Two qubits with antisymmetric exchange, and one mode with tilted coupling

With Pauli matrices X, Y, Z and an untruncated oscillator a, in units of a's quantum,
H = 0.5Z₁ + Z₂ − 0.25(X₁Z₂ − Z₁X₂) + a†a + (0.6X₁ + 0.3Z₁)(a + a†).
Bound the ground energy E from below, by sums of squares and by constraints on the ground state's moments.

Bounds are rounded outwards (lower ones down, upper ones up). Gaps and percentages come from the printed numbers, unless stated otherwise.

H is real. A Ritz state with up to 8 quanta gives E ≤ −1.97483538, which is S ≈ 0.385 below the uncoupled level at −1.590. Dropping the square A†A with A = 0.6X₁ + 0.3Z₁ + a leaves −0.45 + 0.5Z₁ + Z₂ − 0.25(X₁Z₂ − Z₁X₂), so E ≥ −2.0398, a gap of 0.17 S.

Any other squares A†A may be dropped too, if what remains acts on the qubits alone. Letting A combine a, a† and qubit operators of the same symmetry gives −1.9817, closing 89% of that gap. Further terms in A, the best pair first, with the runners-up in brackets:
X₁a and X₁a†: −1.9759, 98% closed (in their place, the pair with X₁Z₂a would reach about −1.9760 and that with Z₁a −1.9798).
iY₁Z₂a and iY₁Z₂a†: −1.97502, 99.7% closed (in their place, the pair with Z₁Z₂a would reach about −1.97502 and that with iY₁a −1.97503).

Allowing every A that is linear in the oscillator is the same as minimizing ⟨H⟩ over moments of degree 2 with all ⟨A†A⟩ ≥ 0, and gives −1.974916. An eigenstate also has ⟨[H, O]⟩ = 0, which that optimum violates. Of the most violated cases, these four gain most, with shares from unrounded bounds:
[H, Z₁X₂a] = −0.3X₂ − 0.6iY₁X₂ − Z₁X₂a + 2iZ₁Y₂a − 1.2i(Y₁X₂a² + Y₁X₂a†a) has the mean 0.012. Imposed alone, it closes 34% of what is left.
[H, Y₁Y₂a] = −0.3iX₁Y₂ + 0.6iZ₁Y₂ − iX₁Y₂a − 2iY₁X₂a − Y₁Y₂a − 0.6i(X₁Y₂a² + X₁Y₂a†a) + 1.2i(Z₁Y₂a² + Z₁Y₂a†a) has the mean 0.011. Imposed alone, it closes 27% of what is left.
[H, X₂a²] = −1.2X₁X₂a − 0.6Z₁X₂a − 2X₂a² + 2iY₂a² − 0.5iX₁Y₂a² has the mean −0.012. Imposed alone, it closes 19% of what is left.
[H, iY₂a²] = −1.2iX₁Y₂a − 0.6iZ₁Y₂a + 2X₂a² − 2iY₂a² − 0.5(X₁X₂a² + Z₁Z₂a²) has the mean 0.010. Imposed alone, it closes 14% of what is left.
A ground state has ⟨O†[H, O]⟩ ≥ 0 as well, since O cannot lower its energy. One case limits the fourth moment:
O = a²: ⟨1.2X₁a†²a + 0.6Z₁a†²a + 2a†²a²⟩ ≤ 0.

In the table O runs over the products whose commutator fits the degree, and ⟨Oᵢ†[H, Oⱼ]⟩ is a positive matrix.
constraints | moments | lower bound | gap/S | time
degree 2: squares | 51 | −1.974916 | 2.1e-4 | 10 ms
and [H, O] | 51 | −1.9748397 | 1.1e-5 | 10 ms
and O†[H, O] | 51 | −1.97483546 | 2.1e-7 | 40 ms
degree 4: squares alone | 125 | −1.974916 | 2.1e-4 | 50 ms
and O†[H, O] for O = a² | 125 | −1.9748388 | 8.9e-6 | 40 ms
and [H, O] | 125 | −1.97483556 | 4.7e-7 | 50 ms
and O†[H, O] | 125 | −1.97483543* | 1.3e-7 | 0.2 s
*Proved, but the solver was too inaccurate to tell whether these constraints give more.
Squares of degree 4 alone gain nothing, as their quartic terms cannot cancel. The solver's residuals are bounded with the ground state's ‖aᵏψ‖ ≤ 0.9ᵏ, which follows from taking those powers for O. Maximizing ⟨H⟩ under the last row's constraints gives E ≤ −1.9748353 with no trial state.

With ⟨H⟩ held below the Ritz bound, the sixth row encloses these moments of the equal mixture of ground states:
moment | first row's optimum (uncertified) | proved
⟨Z₁⟩ | −0.708 | [−0.7074, −0.7072]
⟨Z₂⟩ | −0.982 | [−0.9816, −0.9815]
⟨X₁Z₂⟩ | 0.680 | [0.6813, 0.6814]
⟨Z₁X₂⟩ | −0.181 | [−0.1820, −0.1819]
⟨X₁a⟩ | −0.487 | [−0.4866, −0.4865]
⟨Z₁a⟩ | −0.389 | [−0.3889, −0.3888]
⟨a²⟩ | 0.409 | [0.4085, 0.4086]
⟨a†a⟩ | 0.393 | [0.3932, 0.3934]